Local energies for the spin-1/2 XXZ model on a graph of six sites and seven bonds

The bonds ⟨ij⟩ are 1–2, 2–3, 2–4, 2–5, 3–5, 4–5, 5–6. H = Σ J [Δ SᵢᶻSⱼᶻ − SᵢˣSⱼˣ − SᵢʸSⱼʸ], in the sector whose total Sᶻ is N below its maximum. Enclose the lowest eigenvalue E₀ for
  (a) N = 3; J = 4; Δ = −1/2
  (b) N = 3; J = 4; Δ = 2
  (c) N = 3; J = 16 on 2–5, 8 on 1–2, 5–6 and 4 elsewhere; Δ = 3

Bounds are rounded outwards (lower ones down, upper ones up). Percentages come from the rounded numbers as printed.

(a) No off-diagonal element is positive, so by Perron–Frobenius some ground state is nonnegative and has every symmetry. Up to the site permutations (3 4) and (1 6)(2 5), and flipping all spins, the amplitudes (with their weights) are ψ₁ on ↓↓↓↑↑↑ (4), ψ₂ on ↓↓↑↑↓↑ (4), ψ₃ on ↓↓↑↑↑↓ (4), ψ₄ on ↓↑↓↑↓↑ (4), ψ₅ on ↓↑↓↑↑↓ (4). The weight w counts the configurations that share an amplitude. H is symmetric for the squared norm Σ wψ², and ⟨H⟩ = Σ wψ(Hψ)/Σ wψ². On the amplitudes, H acts as
  (Hψ)₁ = −(1/2)ψ₁ − 4ψ₂ − 2ψ₄
  (Hψ)₂ = −4ψ₁ + (3/2)ψ₂ − 2ψ₃ − 4ψ₄
  (Hψ)₃ = −2ψ₂ − (3/2)ψ₃ − 4ψ₅
  (Hψ)₄ = −2ψ₁ − 4ψ₂ + (3/2)ψ₄ − 4ψ₅
  (Hψ)₅ = −4ψ₃ − 4ψ₄ + (1/2)ψ₅
The row sums are −13/2, −17/2, −15/2, −17/2, −15/2, so E₀ ≥ −17/2 (Gershgorin).

For any positive ψ, the lowest level is a weighted average of the entry-by-entry ratios Hψ/ψ, as the overlap of ψ with that nonnegative ground state shows. So the least ratio is a lower bound (Barta), while ⟨H⟩ is an upper bound. ψ = (4, 5, 5, 5, 5) gives Hψ = (−32, −77/2, −75/2, −81/2, −75/2), with ratios −8, −7.7, −7.5, −8.1, −7.5. The least gives E₀ ≥ −81/10 = −8.1, and ⟨H⟩ = (−512 − 770 − 750 − 810 − 750)/(64 + 100 + 100 + 100 + 100) = −449/58 ≤ −7.7413.

ψ = (10, 12, 11, 12, 11) gives Hψ = (−77, −92, −169/2, −94, −173/2), with ratios of about −7.7, −7.67, −7.68, −7.83, −7.86. The least gives E₀ ≥ −173/22 ≥ −7.8637, and ⟨H⟩ = (−3080 − 4416 − 3718 − 4512 − 3806)/(400 + 576 + 484 + 576 + 484) = −4883/630 ≤ −7.7507.

ψ = (41, 49, 45, 50, 46) gives Hψ = (−633/2, −761/2, −699/2, −387, −357), with ratios of about −7.72, −7.77, −7.77, −7.74, −7.76. The least gives E₀ ≥ −233/30 ≥ −7.7667, and ⟨H⟩ = (−51906 − 74578 − 62910 − 77400 − 65688)/(6724 + 9604 + 8100 + 10000 + 8464) ≤ −7.7516.

Hence −7.7667 ≤ E₀ ≤ −7.7516, a gap of 0.21% of the trial energy's depth below the best unsymmetrized configuration (at −1/2). Numerically (uncertified) E₀ ≈ −7.7517, so the lower bound has over 99% of the slack.

(b) Now
  (Hψ)₁ = 2ψ₁ − 4ψ₂ − 2ψ₄
  (Hψ)₂ = −4ψ₁ − 6ψ₂ − 2ψ₃ − 4ψ₄
  (Hψ)₃ = −2ψ₂ − 4ψ₃ − 4ψ₅
  (Hψ)₄ = −2ψ₁ − 4ψ₂ − 6ψ₄ − 4ψ₅
  (Hψ)₅ = −4ψ₃ − 4ψ₄ − 2ψ₅
The row sums are −4, −16, −10, −16, −10, so E₀ ≥ −16.

ψ = (2, 5, 3, 5, 3) gives Hψ = (−26, −64, −34, −66, −38), with ratios of about −13, −12.8, −11.33, −13.2, −12.67. The least gives E₀ ≥ −66/5 = −13.2, and ⟨H⟩ = (−208 − 1280 − 408 − 1320 − 456)/(16 + 100 + 36 + 100 + 36) = −51/4 = −12.75.

ψ = (7, 17, 9, 18, 10) gives Hψ = (−90, −220, −110, −230, −128), with ratios of about −12.86, −12.94, −12.22, −12.78, −12.8. The least gives E₀ ≥ −220/17 ≥ −12.9412, and ⟨H⟩ = (−2520 − 14960 − 3960 − 16560 − 5120)/(196 + 1156 + 324 + 1296 + 400) ≤ −12.7876.

ψ = (32, 78, 38, 81, 44) gives Hψ = (−410, −996, −484, −1038, −564), with ratios of about −12.81, −12.77, −12.74, −12.81, −12.82. The least gives E₀ ≥ −141/11 ≥ −12.8182, and ⟨H⟩ = (−52480 − 310752 − 73568 − 336312 − 99264)/(4096 + 24336 + 5776 + 26244 + 7744) ≤ −12.7921.

Hence −12.8182 ≤ E₀ ≤ −12.7921, a gap of 0.38% of the trial energy's depth below the best unsymmetrized configuration (at −6). Numerically E₀ ≈ −12.7923, so the lower bound has over 99% of the slack.

(c) Now
  (Hψ)₁ = −4ψ₂ − 8ψ₄
  (Hψ)₂ = −4ψ₁ − 4ψ₃ − 4ψ₄
  (Hψ)₃ = −4ψ₂ − 20ψ₃ − 4ψ₅
  (Hψ)₄ = −8ψ₁ − 4ψ₂ − 24ψ₄ − 8ψ₅
  (Hψ)₅ = −4ψ₃ − 8ψ₄
The row sums are −12, −12, −28, −44, −12, so E₀ ≥ −44.

ψ = (1, 1, 1, 3, 1) gives Hψ = (−28, −20, −28, −92, −28), with ratios of about −28, −20, −28, −30.67, −28. The least gives E₀ ≥ −92/3 ≥ −30.6667, and ⟨H⟩ = (−112 − 80 − 112 − 1104 − 112)/(4 + 4 + 4 + 36 + 4) = −380/13 ≤ −29.2307.

ψ = (4, 3, 3, 13, 4) gives Hψ = (−116, −80, −88, −388, −116), with ratios of about −29, −26.67, −29.33, −29.85, −29. The least gives E₀ ≥ −388/13 ≥ −29.8462, and ⟨H⟩ = (−1856 − 960 − 1056 − 20176 − 1856)/(64 + 36 + 36 + 676 + 64) = −6476/219 ≤ −29.5707.

ψ = (22, 15, 16, 73, 22) gives Hψ = (−644, −444, −468, −2164, −648), with ratios of about −29.27, −29.6, −29.25, −29.64, −29.45. The least gives E₀ ≥ −2164/73 ≥ −29.6439, and ⟨H⟩ = (−56672 − 26640 − 29952 − 631888 − 57024)/(1936 + 900 + 1024 + 21316 + 1936) ≤ −29.5874.

Hence −29.6439 ≤ E₀ ≤ −29.5874, a gap of 1.0% of the trial energy's depth below the best unsymmetrized configuration (at −24). Numerically E₀ ≈ −29.5884, so the lower bound has 98% of the slack.